Certified correlations of the spin-(1, ½, ½, 1) Heisenberg orthogonal-dimer chain

Each cell n ∈ ℤ has spins aₙ, bₙ, cₙ and dₙ of lengths 1, ½, ½ and 1 (ħ = 1), and

H = Σₙ [aₙ·bₙ + aₙ·cₙ + bₙ·dₙ + cₙ·dₙ − 1.5 (bₙ·cₙ + dₙ·aₙ₊₁)].

Bound the mean of O = dₙ·aₙ₊₁, averaged over n, in every ground state, and then other correlations.

Bounds are rounded outwards (lower ones down, upper ones up). Widths come from the printed bounds.

The spectrum of O runs from −2 to 1. A matrix-product state of bond dimension χ = 48 has energy at most U = −4.5716 per cell. A ground state of H is a trial state for H + tΣₙO, so if that operator's energy is at least L(t), then t⟨O⟩ ≥ L(t) − U.

For t = 1, that operator is the sum of the translates of

K = a₁·b₁ + a₁·c₁ + b₁·d₁ + c₁·d₁ − 1.5 b₁·c₁ − 0.5 d₁·a₂.

The lowest sectors of K begin at −2.698 for total spin 0, −3.237 for 1 and −3.7895 for 2. So ⟨O⟩ ≥ (−3.790 + 4.5716)/1 ≥ 0.781.

For t = −2, take

K = a₂·b₂ + a₂·c₂ + b₂·d₂ + c₂·d₂ − 1.5 b₂·c₂ − 1.75 d₁·a₂ − 1.75 d₂·a₃.

The lowest sectors of K begin at −5.682 for total spin 1, −6.122 for 2 and −6.5524 for 3. So ⟨O⟩ ≤ (−6.553 + 4.5716)/(−2) ≤ 0.991.

Averaged over translations, any state's density matrix on the consecutive sites b₁, c₁, d₁, a₂, b₂, c₂, d₂, a₃, b₃ (written b₁…b₃) has equal marginals on its first and last five spins. Minimizing the energy over all such matrices, at round values of t picked with hindsight from the optimization below, gives:

t | L(t) | ⟨O⟩
−5 | −9.457 | ≤ 0.978
−2 | −6.507 | ≤ 0.968
−1 | −5.541 | ≤ 0.970
0.5 | −4.149 | ≥ 0.845
1 | −3.727 | ≥ 0.844
2 | −3.974 | ≥ 0.298

With t optimized for each side, and shown rounded, the interval closes as follows. Each row rests on separate certificates, which are not printed. At infinite t, H drops out, which leaves a bound on O alone, such as an end of its spectrum. Widths are fractions of the operator's spectral range.

best cluster tried of each length, by L(0) | L(0) | best t (lower, upper) | ⟨O⟩ | width | time
a₁…a₂ | −4.720 | 1.37, −∞ | 0.799 to 1 | 6.7% | 0.1 s
d₁…a₃ | −4.657 | 1.233, −4.2 | 0.802 to 0.984 | 6.1% | 0.3 s
c₁…a₃ | −4.643 | 1.09, −3.5 | 0.812 to 0.982 | 5.7% | 0.4 s
b₁…a₃ | −4.600 | 0.718, −1.54 | 0.851 to 0.967 | 3.9% | 0.6 s
b₁…b₃ | −4.600 | 0.71, −1.5 | 0.852 to 0.967 | 3.8% | 2 s

Without any U, b₁…b₃ allows −2 to 1; with U = −3.87499 (χ = 1), 0.333 to 1; with U = −4.299 (χ = 2), 0.617 to 1; with U = −4.5687 (χ = 4), 0.848 to 0.969.

The same method bounds other means. The last two columns, from the density matrix that gives L(0) and from the trial state, are uncertified.

operator | spectral range | proved on b₁…b₃ | width | at L(0) | trial state
aₙ·bₙ | 1.5 | −0.797 to −0.613 | 12% | −0.711 | −0.709
bₙ·cₙ | 1 | 0.2432 to 0.25 | 0.68% | 0.2500 | 0.2500
dₙ·aₙ₊₁ | 3 | 0.852 to 0.967 | 3.8% | 0.920 | 0.908
(dₙ·aₙ₊₁)² | 3 | 1 to 1.025 | 0.83% | 1.003 | 1.004
cₙ·aₙ₊₁ | 1.5 | −0.582 to −0.358 | 15% | −0.474 | −0.453
aₙ·dₙ | 3 | 0.931 to 1 | 2.3% | 0.999 | 0.976
cₙ·bₙ₊₁ | 1 | 0.134 to 0.241 | 11% | 0.200 | 0.172
aₙ·aₙ₊₁ | 3 | 0.782 to 0.990 | 6.9% | 0.926 | 0.835
aₙ·bₙ₊₁ | 1.5 | −0.700 to −0.242 | 31% | −0.489 | −0.343

These averages over n have consequences. The spins aₙ and bₙ are entangled for at least some n, as −0.613 < −0.5, the limit for separable states.